Relaxation rate of a kinetically constrained three-state chain

In equilibrium the sites of an infinite chain independently hold 0, 1 or 2, with probabilities 1/6, 1/2 and 1/3. Site i is redrawn at rate 1 in the surroundings 0·0, 0·1, 1·1, 1·2, 2·1 (the dot is site i), and is frozen otherwise. Bound the generator's gap Δ.

All bounds are rounded outwards (lower ones down, upper ones up). The percentage width comes from the printed bounds.

Minus the generator is H = Σhᵢ, where hᵢ = g(1 − average over site i), and the rate g depends on the context, which is written with a dot for that site. A site with 1 on its right is always mobile, so that string can spread to free any site, and only constants are invariant.

On 2 free sites (in parentheses) between fixed ones, the slowest blocks of H are
0(00,01,02,10,11,20,21)0: [[10,−3,−2,−3,0,−2,0], [−1,8,−2,0,−3,0,−2], [−1,−3,4,0,0,0,0], [−1,0,0,3,0,−2,0], [0,−1,0,0,3,0,−2], [−1,0,0,−3,0,4,0], [0,−1,0,0,−3,0,4]]/6, characteristic polynomial x(x − 1)²(18x² − 36x + 13)(6x² − 12x + 1), eigenvalues 0, (6 − √30)/6, (6 − √10)/6, 1 (×2), (6 + √10)/6, …
0(00,01,10,11,12,20,21)2: [[5,0,−3,0,0,−2,0], [0,5,0,−3,0,0,−2], [−1,0,8,−3,−2,−2,0], [0,−1,−1,6,−2,0,−2], [0,0,−1,−3,4,0,0], [−1,0,−3,0,0,4,0], [0,−1,0,−3,0,0,4]]/6, characteristic polynomial x(x − 1)²(6x² − 12x + 5)(2x² − 4x + 1), eigenvalues 0, (2 − √2)/2, (6 − √6)/6, 1 (×2), (6 + √6)/6, …
1(00,01,02,11,12,21,22)0: [[5,−3,−2,0,0,0,0], [−1,8,−2,−3,0,−2,0], [−1,−3,9,0,−3,0,−2], [0,−1,0,3,0,−2,0], [0,0,−1,0,3,0,−2], [0,−1,0,−3,0,4,0], [0,0,−1,0,−3,0,4]]/6, characteristic polynomial x(x − 1)²(36x² − 72x + 31)(6x² − 12x + 1), eigenvalues 0, (6 − √30)/6, (6 − √5)/6, 1 (×2), (6 + √5)/6, …

Upper bounds. A test function Σₓe^(ikx)uₓ gives Δ ≤ f/S, its Dirichlet form over its variance, per site. Below, [w] is 1 where the string w occurs and 0 elsewhere. For u = [222] at k = 0, f sums probability × rate × |change|² over one direction of each move that contributes: 1(2→0)22 1/54 × 1/6 × 1; 1(2→1)22 1/54 × 1/2 × 1; 22(2→0)1 1/54 × 1/6 × 1; 22(2→1)1 1/54 × 1/2 × 1. S is the Fourier sum of the covariances at all distances. The best few distinct bounds from each length of string, with k the best multiple of π/2 or π/3 for each u:
u | mean | covariance at distance 0, 1, … | k | S | f | Δ ≤
[0] | 1/6 | 5/36 | 0 | 5/36 | 125/1296 | 25/36
[00] | 1/36 | 35/1296, 5/1296 | π | 25/1296 | 5/432 | 3/5
[20] | 1/18 | 17/324, −1/324 | π | 19/324 | 19/648 | 1/2
[202] | 1/54 | 53/2916, −1/2916, 1/1458 | π/2 | 49/2916 | 13/1458 | 26/49
[222] | 1/27 | 26/729, 8/729, 2/729 | 0 | 46/729 | 2/81 | 9/23
Optimizing u on 1, 2, 3, 4, 5 sites (2, 6, 18, 54, 162 parameters, 0.09 s) gives Δ ≤ 25/36, 0.376, 0.213, 0.167, 0.137 at k = 0, π/2, π/2, π/2, 25π/48.

Lower bounds. Let εₘ be the least nonzero level of m consecutive terms with the worst fixed boundary. Terms more than 1 apart commute, so their products are ≥ 0, and ‖h‖ ≤ 1. Squaring the block and adding its translates, as Knabe did, then gives Δ ≥ (mεₘ − 1)/(m − 1), which no length below makes positive. More flexibly, a semidefinite program makes Σᵢⱼhᵢhⱼ/(m − |i − j|) − γΣhᵢ/m + Y⊗1 − 1⊗Y ≥ 0 on the block, where Y acts on the excited states of m − 1 terms, within each class of strings that they connect. Over all translates Y cancels and only distant products are missing, so H² ≥ γH and Δ ≥ γ.
m | largest matrix | εₘ ≥ | that boundary | unknowns in Y | γ | seconds
2 | 9 | 0.0871 | 0…0 | 15 | fails (≈ −0.73) | 0.02
3 | 27 | 0.0116 | 1…0 | 212 | fails (≈ −0.11) | 0.07
4 | 81 | 0.0114 | 1…2 | 2587 | 0.00372 | 4
5 | 243 | 0.0110 | 1…2 | – | not run | 0.2

What mattered at m = 4. Each version of that inequality is limited by a worst block state (uncertified), whose products at distance 0, 1, … add up to about the best γ, in units of its energy. With Y = 0 it has 2, 23, 49, 26% of its energy on successive terms, whereas Y forces equal shares.
version | % of its energy in the leading contexts | products by distance | γ
Y = 0 | 0·0: 68, 1·2: 16, 0·1: 10, 1·1: 4, the rest: 2 | 1.000, −1.329, 0.026, 0.001 | none
no products beyond distance 1 | 0·0: 46, 1·2: 34, 1·1: 13, 2·1: 4, the rest: 3 | 1.000, −1.168 | none
full | 0·0: 77, 1·2: 13, 0·1: 5, 2·1: 4, the rest: 1 | 1.0000, −1.0723, 0.0713, 0.0047 | 0.00372

So 0.00372 ≤ Δ ≤ 0.137, a width of 97% of the upper bound.